Two-dimensional C⁴⁺ in a cavity of radius 2, odd under reflection: a lower bound from the local energy, built term by term

Electrons 1 and 2 move in the xy plane around a fixed nucleus of charge 6. Their distances from it are a and b, and from each other u, and ∇ acts on the coordinates of both. A hard wall confines them to a ≤ 2 and b ≤ 2. E is the lowest level with orbital angular momentum 0 whose spatial wave function is odd under y → −y. In atomic units
  H = −∇²/2 + V, with V = −6/a − 6/b + 1/u.
A large variational calculation gives E ≈ −14.3423 (computed). The task is to prove a lower bound without a basis set.

Use Hylleraas's coordinates s = a + b, t = a − b and u. Let p = ab, and let c = (a² + b² − u²)/(2ab) be the cosine of the angle at the nucleus. So V = 1/u − 6s/p, and the configurations are |t| ≤ u ≤ s, with a ≤ 2 and b ≤ 2. The Cartesian coordinates x₁, y₁, x₂, y₂ are measured from the nucleus. The lowest state is unique and has no nodes beyond those that its symmetry forces, so it is χ times a function of s, t and u that is even in t, where χ = x₁y₂ − y₁x₂. As ∇²χ = 0, ∇²(χf) = χΔf, where Δf = ∇²f + 2∇χ·∇f/χ. Then
  |∇s|² = 2, |∇t|² = 2, |∇u|² = 2, ∇s·∇t = 0, ∇s·∇u = s(1 − c)/u, ∇t·∇u = t(1 + c)/u, Δs = 3s/p, Δt = −3t/p, Δu = 6/u.

The local energy of φ = χ exp(−S) is
  W = Hφ/φ = V + ΔS/2 − |∇S|²/2.
For any state ψ of this form, integration by parts gives ⟨ψ|H − W|ψ⟩ = ∫|∇ψ − ψ∇φ/φ|²/2 ≥ 0, so E ≥ inf W (Barta's inequality). Here S must be finite inside the region. It may have cusps, but no kink across a surface, which would add a delta function to W. W is concave in the coefficients of S, so optimizing them is a convex problem with one constraint for each configuration, and only a few constraints are active. Adding a multiple of f to S changes W at the rate Δf/2 − ∇S·∇f. It can raise the best bound by at most its coefficient times the sum of these rates, weighted by the active constraints' Lagrange multipliers. Limits are for ε → 0⁺. Where W diverges, the constraint is that its leading coefficient is not negative, and the rates are those of that coefficient. The rates use the printed coefficients. Multipliers and optimized values are only computed. The multipliers add up to 1, apart from those where W diverges, and negligible ones are left out. “Proved” means that W ≥ the bound, with its denominators cleared, was verified rigorously for all configurations by Bernstein subdivision. Proved bounds are rounded down, and the gaps and their percentages come from the bounds and E as printed.

Start with S = αs + βu + γ(ln(4 − a²) + ln(4 − b²)), for which
  W = (3β + 1)/u − β² + 3(α − 4)s/(2p) − 4γ/(4 − a²) − 2γa²/(4 − a²)² − 4γ/(4 − b²) − 2γb²/(4 − b²)² − (α − γa/(4 − a²) − γb/(4 − b²))² − (γb/(4 − b²) − γa/(4 − a²))² − βs(1 − c)(α − γa/(4 − a²) − γb/(4 − b²))/u − βt(1 + c)(γb/(4 − b²) − γa/(4 − a²))/u.
With γ = −0.002, β = −0.04 and α = 4, E ≥ −15.52 is proved, which leaves a gap of 1.2 to the computed E.
At the optimum, the active constraints are:
  (1) s = 2.01, t = 1.68, u = 1.68 (in line on the same side of the nucleus): multiplier 0.76
  (2) s = 3.58, t = 0, u = 3.01 (114° apart as seen from the nucleus): multiplier 0.24
Constraint (2) lies on t = 0, where
  W = −β²(s² − u²)/s² + 6(α − 4)/s + (3β + 1)/u − 32γ/(16 − s²) − 16γs²/(16 − s²)² − (α + βu/s − 4γs/(16 − s²))².

Each new term comes from a scan of simple ones, with constants sized from the variational wave function. Every candidate in turn is added, with all the coefficients roughly optimized, and one is picked by how much of the gap it closes, with a penalty for a long Δf. The other candidates shown are sampled afterwards, favouring those that gain, but leaving out any that beat it or nearly tie. Pairs of the candidates shown are tried too, though some may be skipped. A pair is kept only if it looks clearly better than those tried that include the term picked and have no tiny coefficient. The search also tries dropping a term that it added earlier, or changing any constant in it. These tries are reported only when they are adopted.

Round 1. About 90 candidates are tried for a term δf, including these:
  f = u²/(0.3 + s), Δf = 16/(0.3 + s) − 4s(1 − c)/(0.3 + s)² − 3su²/(p(0.3 + s)²) + 4u²/(0.3 + s)³.
  f = ln(5 + s² + t²), Δf = 8(20 + 3s² + 3t²)/(5 + s² + t²)².
  f = a²/(2 + a) + b²/(2 + b), Δf = 8/(2 + a) − 7a/(2 + a)² + 2a²/(2 + a)³ + 8/(2 + b) − 7b/(2 + b)² + 2b²/(2 + b)³.
  f = t²/(s + u), Δf = 4/(s + u) − 6t²/(p(s + u)) − 2t²(5 + 2c)/(u(s + u)²) − 3st²/(p(s + u)²) + 4st²(1 − c)/(u(s + u)³) + 8t²/(s + u)³.
With all the coefficients optimized again:
  f | rates at (1), (2) | weighted sum | best δ | bound
  u²/(0.3 + s) | 3.0, −4.9 | 1.1 | 0.025 | −15.45
  ln(5 + s² + t²) | −1.5, −2.5 | −1.7 | −0.65 | −14.72
  a²/(2 + a) + b²/(2 + b) | −1.1, −4.4 | −1.9 | −0.71 | −14.82
  t²/(s + u) | −8.0, 0.30 | −6.0 | −0.15 | −14.83
Keep ln(5 + s² + t²), so that S = αs + βu + γ(ln(4 − a²) + ln(4 − b²)) + δ ln(5 + s² + t²).
With δ = −0.6, γ = −0.003, β = −0.09 and α = 4.07, E ≥ −14.73 is proved, which leaves a gap of 0.39.
At the optimum, the active constraints are:
  (1) s = 0.79, t = 0, u = 0.79 (in line on opposite sides of the nucleus): multiplier 0.52
  (2) s = 1.25, t = 0.8, u = 0.8 (in line on the same side of the nucleus): multiplier 0.41
  (3) s = 2.1, t = 1.4, u = 1.4 (in line on the same side of the nucleus): multiplier 0.07
Constraint (1) lies on s = u, t = 0, where
  W = (6α + 3β − 23)/u − 32γ/(16 − u²) − 16γu²/(16 − u²)² + 16δ/(5 + u²) − 4δu²/(5 + u²)² − (α + β − 4γu/(16 − u²) + 2δu/(5 + u²))².

Round 2. About 90 candidates are tried for a term ηf, including these:
  f = 1/(2 + s + u), Δf = −6/(u(2 + s + u)²) − 3s/(p(2 + s + u)²) + 8/(2 + s + u)³ + 4s(1 − c)/(u(2 + s + u)³).
  f = t²/(3 + s), Δf = 4/(3 + s) − 6t²/(p(3 + s)) − 3st²/(p(3 + s)²) + 4t²/(3 + s)³.
  f = t²u/(0.3 + s)², Δf = 2t²(5 + 2c)/(u(0.3 + s)²) + 4u/(0.3 + s)² − 6t²u/(p(0.3 + s)²) + 4st²(c − 1)/(u(0.3 + s)³) − 6st²u/(p(0.3 + s)³) + 12t²u/(0.3 + s)⁴.
  f = t²/(2 + u)², Δf = 4/(2 + u)² − 6t²/(p(2 + u)²) − 4t²(5 + 2c)/(u(2 + u)³) + 12t²/(2 + u)⁴.
With all the coefficients optimized again:
  f | rates at (1), (2), (3) | weighted sum | best η | bound
  1/(2 + s + u) | 0.48, −0.22, 0.023 | 0.16 | 0.75 | −14.64
  t²/(3 + s) | 0.53, −1.3, −1.0 | −0.33 | −0.20 | −14.67
  t²u/(0.3 + s)² | 1.3, 1.0, 1.8 | 1.2 | 0.049 | −14.67
  t²/(2 + u)² | 0.26, −1.2, −1.0 | −0.43 | −0.48 | −14.57
Keep t²/(2 + u)², so that S = αs + βu + γ(ln(4 − a²) + ln(4 − b²)) + δ ln(5 + s² + t²) + ηt²/(2 + u)².
With η = −0.5, δ = −0.37, γ = −0.004, β = −0.14 and α = 4, E ≥ −14.58 is proved, which leaves a gap of 0.24.
At the optimum, the active constraints are:
  (1) s = 0.76, t = 0, u = 0.62 (109° apart as seen from the nucleus): multiplier 0.7
  (2) s = 2.27, t = 1.29, u = 1.29 (in line on the same side of the nucleus): multiplier 0.3
  (3) s = ε + ε², t = ε, u = ε (both at the nucleus, in line on the same side of the nucleus): ε²W → 3α − 12, multiplier 0.32

Round 3. About 80 candidates are tried for a term ζf, including these:
  f = u²/(3 + s)², Δf = 16/(3 + s)² − 8s(1 − c)/(3 + s)³ − 6su²/(p(3 + s)³) + 12u²/(3 + s)⁴.
  f = su², Δf = 4s(5 − c) + 3su²/p.
  f = st²/(0.5 + s² + t²), Δf = 4s/(0.5 + s² + t²) − 3st²/(p(0.5 + s² + t²)) − 32st²/(0.5 + s² + t²)² − 6s³t²/(p(0.5 + s² + t²)²) + 6st⁴/(p(0.5 + s² + t²)²) + 16s³t²/(0.5 + s² + t²)³ + 16st⁴/(0.5 + s² + t²)³.
  f = ln(0.3 + s), Δf = 3s/(p(0.3 + s)) − 2/(0.3 + s)².
  f = u², Δf = 16.
With all the coefficients optimized again:
  f | rates at (1), (2), (3) | weighted sum | best ζ | bound
  u²/(3 + s)² | −0.037, 0.44, 0 | 0.11 | 0.63 | −14.524
  su² | 2.5, 15, 0 | 6.3 | 0.0028 | −14.556
  st²/(0.5 + s² + t²) | 1.4, −0.65, 0 | 0.79 | 0.042 | −14.545
  ln(0.3 + s) | −0.59, −1.6, 10 | 2.3 | 0.14 | −14.479
  u² | 0.46, 9.5, 0 | 3.2 | 0.015 | −14.529
Keep ln(0.3 + s), so that S = αs + βu + γ(ln(4 − a²) + ln(4 − b²)) + δ ln(5 + s² + t²) + ηt²/(2 + u)² + ζ ln(0.3 + s).
With ζ = 0.14, η = −1, δ = 0.22, γ = −0.0007, β = −0.146 and α = 3.703, E ≥ −14.48 is proved, which leaves a gap of 0.14.
At the optimum, the active constraints are:
  (1) s = 1.58, t = 0.74, u = 1.02 (60° apart as seen from the nucleus): multiplier 0.5
  (2) s = 0.57, t = 0, u = 0.49 (119° apart as seen from the nucleus): multiplier 0.4
  (3) s = 0.82, t = 0.36, u = 0.59 (79° apart as seen from the nucleus): multiplier 0.08
  (4) s = 1.98, t = 1.73, u = 1.98 (in line on opposite sides of the nucleus): multiplier 0.02

Round 4. About 80 candidates are tried for a term κf, including these:
  f = a³ + b³, Δf = 15s.
  f = t²/(1 + s)², Δf = 4/(1 + s)² − 6t²/(p(1 + s)²) − 6st²/(p(1 + s)³) + 12t²/(1 + s)⁴.
  f = su²/(0.5 + s² + t²).
  f = u³, Δf = 30u.
With all the coefficients optimized again:
  f | rates at (1), (2), (3), (4) | weighted sum | best κ | bound
  a³ + b³ | −5.0, 2.4, 1.7, −23 | −1.9 | −0.058 | −14.460
  t²/(1 + s)² | 0.13, 0.81, −0.20, −5.0 | 0.27 | 0.12 | −14.464
  su²/(0.5 + s² + t²) | 1.1, 0.81, 1.6, −0.85 | 0.99 | 0.064 | −14.428
  u³ | 6.9, 2.7, 4.6, −59 | 3.7 | 0.0027 | −14.471
Keep su²/(0.5 + s² + t²), so that S = αs + βu + γ(ln(4 − a²) + ln(4 − b²)) + δ ln(5 + s² + t²) + ηt²/(2 + u)² + ζ ln(0.3 + s) + κsu²/(0.5 + s² + t²).
With κ = 0.064, ζ = 0.17, η = −1.16, δ = 0.34, γ = −0.007, β = −0.205 and α = 3.642, E ≥ −14.431 is proved, which leaves a gap of 0.089.

So far, S = 3.642s − 0.205u − 0.007(ln(4 − a²) + ln(4 − b²)) + 0.34 ln(5 + s² + t²) − 1.16t²/(2 + u)² + 0.17 ln(0.3 + s) + 0.064su²/(0.5 + s² + t²)
gives E ≥ −14.431. The gap is 7.5% of the first one. Optimized, all the terms give −14.428, and leaving out one that was added earlier would give:
  without ln(5 + s² + t²): −14.467
  without t²/(2 + u)²: −14.70
  without ln(0.3 + s): −14.56

The search went further. Those steps are left out, as each gained little or was not proved, but they did lead to a better bound. The best one proved is E ≥ −14.42, which leaves a gap of 0.078, and comes from
  S = 3.56s − 0.197u − 0.02(ln(4 − a²) + ln(4 − b²)) + 0.54 ln(5 + s² + t²) − 1.3t²/(2 + u)² + 0.2 ln(0.3 + s) + 0.06su²/(0.5 + s² + t²) − 0.02(a³ + b³).